Spin-3/2 Ising model on the square-hexagon-dodecagon lattice, with J₁, J₁′, J₂, h and D

The infinite square-hexagon-dodecagon lattice has sites (1,−4), (3,−4), (4,−3), (4,−1), (−4,1), (3,1), (4,2), (−4,3), (1,3), (−3,4), (−1,4), (2,4), repeated with periods (5,5) and (−5,10), with metric R² = x² + xy + y². Each site has a doubled spin S = ±1 or ±3, and H = Σ J SᵢSⱼ + Σ D Sᵢ² − Σ h Sᵢ, counting each pair once, with couplings labelled by symmetry class.

class | R² | example | pairs per site
1 | 3 | (3,1) to (4,2) | 1/2
1′ | 3 | (4,−1) to (3,1) | 1/2
2 | 4 | (3,1) to (1,3) | 1/2

Bound the ground-state energy per site, E₀, for (J₁, J₁′, J₂, h, D) = (4, 1, −1, 8, 1), (8, −5, 4, 1, 1) and (3, −3, 2, 4, 1).

With spatial averages M = ⟨S⟩, Q = ⟨S²⟩ and C = ⟨SᵢSⱼ⟩, the energy per site is E = (1/2)J₁C₁ + (1/2)J₁′C₁′ + (1/2)J₂C₂ − hM + DQ. An inequality that holds in every state of a small cluster can be averaged over all the cluster's symmetry images. That makes it a linear constraint on these moments in any configuration, periodic or not. Below, a, b, c, … are the values on a cluster's sites, in order, and brackets give the classes of their pairs. Each step adds a constraint that the last optimum violates, and minimizes E again. The steps were picked from a wider search, with the final certificate known.

For (4, 1, −1, 8, 1), E = −8M + Q + 2C₁ + (1/2)C₁′ − (1/2)C₂. Term by term, E ≥ −50 at the moments (M, Q, C₁, C₁′, C₂) = (3, 1, −9, −9, 9).
On the site a (3,1), ⟨(a−2)²⟩ = 4 − 4M + Q ≥ 1, as the sum is odd, so L₁ = 3 − 4M + Q ≥ 0. It was −8 at the last optimum; now linear programming gives E ≥ −42 at (3, 9, −9, −9, 9).
On (3,1), (4,2) [in class 1], (a+b−3)² ≥ 1 gives L₂ = 4 − 6M + Q + C₁ ≥ 0. It was −14; now E ≥ −70/3 at (2/3, 9, −9, −9, 9).
On the sites of L₂, (a+b−1)² ≥ 1 gives L₃ = −2M + Q + C₁ ≥ 0. It was −4/3; now E ≥ −22 at (1, 9, −7, −9, 9).
On (4,−1), (3,1) [in class 1′], (a+b−3)² ≥ 1 gives L₄ = 4 − 6M + Q + C₁′ ≥ 0. It was −2; now E ≥ −21 at (1, 9, −7, −7, 9).
On the sites of L₂, −3a − 3b + ab ≥ −9 in all 4² states, so L₅ = 9 − 6M + C₁ ≥ 0. It was −4; now E ≥ −18 at (2/5, 37/5, −33/5, −9, 9).
The certificate is E + 18 = L₃ + L₅ + (1/2)(9 + C₁′) + (1/2)(9 − C₂), in which no term is negative. From above, a search of periodic cells suggests S = −3 where x ≡ 1, 3 mod 5; otherwise S = +3 (12-site cell). Per cell SᵢSⱼ sums to −54 over 6, −54 over 6 and 54 over 6 pairs, and the moments are (0, 9, −9, −9, 9), so E₀ = −18.
Relative to the ordering energy (a uniformly random configuration’s energy minus this one’s), 5 + 18 = 23, the gap went 139%, 104%, 23%, 17%, 13%, 0, and dropping one constraint reopens it to 17% (L₃) or 13% (L₅).

For (8, −5, 4, 1, 1), E = −M + Q + 4C₁ − (5/2)C₁′ + 2C₂. With L₁ to L₅, E ≥ −141/2 at (−3, 3, −9, 9, −9).
On (3,1), (1,3) [in class 2], (a+b+1)² ≥ 1 gives L₆ = 2M + Q + C₂ ≥ 0. It was −12; now E ≥ −135/2 at (0, 9, −9, 9, −9).
On the 5-site cluster a (4,−1), b (7,−1), c (3,1), d (6,1), e (4,2), add these lines, whose means follow the arrows:
  2ce + bd → 3C₁
  −de − 2ac → −3C₁′
  ab − ae → 0, in a further class 4, with R² = 9
Over 4⁵ states the least sum is −36, so L₇ = 12 + C₁ − C₁′ ≥ 0. It was −6; now E ≥ −105/2 at (0, 9, −9, 3, −9).
The certificate is E + 105/2 = (3/4)L₃ + (1/4)L₆ + (5/2)L₇ + (3/4)(9 + C₁) + (7/4)(9 + C₂). Take S = −3 at (4,−1), (3,1), (8,1), (−3,4), (2,4), (1,6); otherwise S = +3, with periods (5,5), (−5,10) (12-site cell). Per cell SᵢSⱼ sums to −54 over 6, 18 over 6 and −54 over 6 pairs, which matches the optimum, so E₀ = −105/2.
Relative to the ordering energy, 5 + 105/2 = 115/2, the gap went 31%, 26%, 0, and dropping one constraint reopens it to 5.2% (L₆) or 26% (L₇). Dropping just L₃ costs nothing. For general couplings the multipliers are (h + 2D)/4 on L₃, (2D − h)/4 on L₆, −J₁′/2 on L₇, (2J₁ + 2J₁′ − h − 2D)/4 on (9 + C₁) and (2J₂ + h − 2D)/4 on (9 + C₂). Varying h alone, the proof holds for −2 ≤ h ≤ 2.

For (3, −3, 2, 4, 1), E = −4M + Q + (3/2)C₁ − (3/2)C₁′ + C₂. With L₁ to L₇, E ≥ −24 at (1, 5, −3, 9, −7).
On the sites of L₆, (a+b−1)² ≥ 1 gives L₈ = −2M + Q + C₂ ≥ 0. It was −4; now E ≥ −20 at (1, 5, −3, 9, −3).
On the sites of L₄, (b−a+1)² ≥ 1 gives L₉ = Q − C₁′ ≥ 0. It was −4, but (1, 9, −3, 9, −7) still reaches −20.
On the sites of L₆, −3a − 3b + ab ≥ −9 in all 4² states, so L₁₀ = 9 − 6M + C₂ ≥ 0. It was −4; now E ≥ −96/5 at (3/5, 33/5, −27/5, 33/5, −27/5).
On the sites of L₇, add:
  6(d² + e²) + 3(a² + c²) → 18Q
  4bd + 2ce → 6C₁
  −6ac − 12de → −18C₁′
  2ab − 2be → 0, in class 4
Over 4⁵ states the least sum is −18, so L₁₁ = 3 + 3Q + C₁ − 3C₁′ ≥ 0. It was −12/5; now E ≥ −19 at (1/2, 7, −6, 6, −6).
On the regular hexagon a (6,−2), b (4,−1), c (7,−1), d (3,1), e (6,1), f (4,2), add:
  a² + b² + c² + d² + e² + f² → 6Q
  2(ab + ce + df) → 6C₁
  −2(ac + bd + ef) → −6C₁′
Over 4⁶ states the least sum is −26, so L₁₂ = 13 + 3Q + 3C₁ − 3C₁′ ≥ 0. It was −2; now E ≥ −56/3 at (1/3, 23/3, −7, 5, −7).
The certificate is E + 56/3 = L₇ + (1/2)L₈ + (1/2)L₁₀ + (1/6)L₁₂. Take S = −1 at (3,1), (2,4); S = −3 at (4,−3), (8,1), (−3,4), (1,8); otherwise S = +3, with periods (5,5), (−5,10) (12-site cell). Per cell SᵢSⱼ sums to −42 over 6, 30 over 6 and −42 over 6 pairs, which matches the optimum, so E₀ = −56/3.
Relative to the ordering energy, 5 + 56/3 = 71/3, the gap went 23%, 5.6%, 5.6%, 2.3%, 1.4%, 0, and dropping one constraint reopens it to 5.6% (L₇), 1.4% (L₈), 5.6% (L₁₀) or 1.4% (L₁₂). For general couplings the multipliers are (J₁ + J₁′)/2 on L₃, (3J₁ + J₁′ + 3J₂ − h − 4D)/4 on L₇, (J₁ + J₁′ + 3J₂ − h)/4 on L₈, (h − J₁ − J₁′ − J₂)/4 on L₁₀ and (h + 4D − 3J₁ − 3J₁′ − 3J₂)/12 on L₁₂. Varying h alone, the proof holds for 2 ≤ h ≤ 6. Below 2 the structure is beaten by S = −3 at (4,−1), (3,1), (8,1), (−3,4), (2,4), (1,6); otherwise S = +3, with periods (5,5), (−5,10) (12-site cell), with moments (0, 9, −9, 3, −9). Above 6 it is beaten by S = +1 at (4,2), (1,3); S = −3 at (4,−3), (8,1), (−3,4), (1,8); otherwise S = +3, with periods (5,5), (−5,10) (12-site cell), with moments (2/3, 23/3, −5, 7, −5).

The searches whose results were kept took 0.3 s.